Random isotopes in a harmonic lattice of corner-sharing octahedra: the zero-point energy

Atoms of mass 1 on the infinite lattice of corner-sharing octahedra (the anion sites of a cubic perovskite) have one displacement x each. A site has 8 neighbours. A bond costs ½K(x_i − x_j)², with K = 1. Independently, with probability 1/2, each atom has its mass multiplied by 1/4.
Bound the quantum ground-state energy per atom, e, with ħ = 1.

Bounds and ranges, including those in percent, are rounded outwards (lower ends down, upper ends up). Gaps and other percentages come from the printed bounds.

Let ξ = 1 or 4 be the factor on an atom's inverse mass, so that ξ_k = ⟨ξᵏ⟩ = 5/2, 17/2, 65/2, 257/2, 1025/2. With D the force-constant matrix in mass-weighted coordinates, e = ½ tr √D per atom. This is 1.38419 to 1.38423 if every ξ = 1, and 2.76838 to 2.76845 if every ξ = 4. It is jointly concave in the ξ's and, as a trace norm, jointly convex in their square roots. By Jensen's inequality, the uniform crystal with ξ = 5/2 gives e ≤ 2.1887, and that with ξ = 9/4 = ⟨√ξ⟩² gives e ≥ 2.0762. The latter is also the energy of two pure domains, up to rounding.

At most μ₀ = 1 mode per atom can have ω > 0. The moments μ_k = tr Dᵏ per atom are sums over closed walks on the atoms. Staying has the weight 8/m, and stepping along a bond −K/m. Using one atom j times brings a factor ξ_j:
μ₁ = 8ξ₁ = 20
μ₂ = 64ξ₂ + 8ξ₁² = 594
μ₃ = 512ξ₃ + 192ξ₁ξ₂ − 16ξ₁³ = 20470
μ₄ = 4096ξ₄ + 2048ξ₁ξ₃ + 1032ξ₂² − 400ξ₁²ξ₂ + 48ξ₁⁴ = 747923
μ₅ = 32768ξ₅ + 20480ξ₁ξ₄ + 20800ξ₂ξ₃ − 2880ξ₁²ξ₃ − 2960ξ₁ξ₂² + 1440ξ₁³ξ₂ − 160ξ₁⁵ = 28174775

Now 2e sums ω over the modes, and μ_k sums ω²ᵏ. By Hölder's inequality, e ≤ ½√(μ₀μ₁) ≤ 2.2361 and e ≥ ½√(μ₁³/μ₂) ≥ 1.8349. Polynomials that are nonnegative for ω ≥ 0 and have no odd power beyond ω, summed over the modes, do better:
(ω − 3)²(ω − 6)²(ω² + 18ω + 99) = ω⁶ − 108ω⁴ + 6075ω² − 26244ω + 32076 ≥ 0, so 52488e ≤ 32076μ₀ + 6075μ₁ − 108μ₂ + μ₃, or e ≤ 2.0937.
ω(ω − 4)²(ω − 6)²(31ω³ + 620ω² + 4444ω + 12000) = 31ω⁸ − 3368ω⁶ + 137968ω⁴ − 3200256ω² + 6912000ω ≥ 0, so 13824000e ≥ 3200256μ₁ − 137968μ₂ + 3368μ₃ − 31μ₄, or e ≥ 2.0116.

Such polynomials with n double roots need the moments up to μ_2n, and the best roots are Gauss nodes. The moments are exact, from an expansion in the fluctuations of ξ with the listed number of terms.
n | μ_2n/μ_(2n−1) | terms | e ≥ | e ≤ | gap/upper bound | seconds from n − 1 to n
2 | 36.5 | 370 | 2.0219 | 2.0933 | 3.4% | 0.007
3 | 38.5 | 4024 | 2.0641 | 2.0836 | 0.94% | 0.02
4 | 39.6 | 41034 | 2.0719 | 2.0811 | 0.44% | 0.1
5 | 40.4 | 407336 | 2.0758 | 2.0801 | 0.21% | 1
The moments haven't caught up with the lower bound from uniform crystals, and 2.0762 ≤ e ≤ 2.0801.

The random mixture lies at most 0.19% above two pure domains. At other probabilities, with n = 4 or the domains for the lower bound:
probability | μ₁ | μ₂ | e ≥ | e ≤ | excess over domains
0.1 | 10.4 | 173.52 | 1.52260 (domains) | 1.52513 | at most 0.17%
0.25 | 14 | 328.5 | 1.7302 (domains) | 1.7340 | at most 0.22%
0.75 | 26 | 868.5 | 2.4223 (domains) | 2.4260 | at most 0.16%
0.9 | 29.6 | 1037.52 | 2.62996 (domains) | 2.63200 | at most 0.078%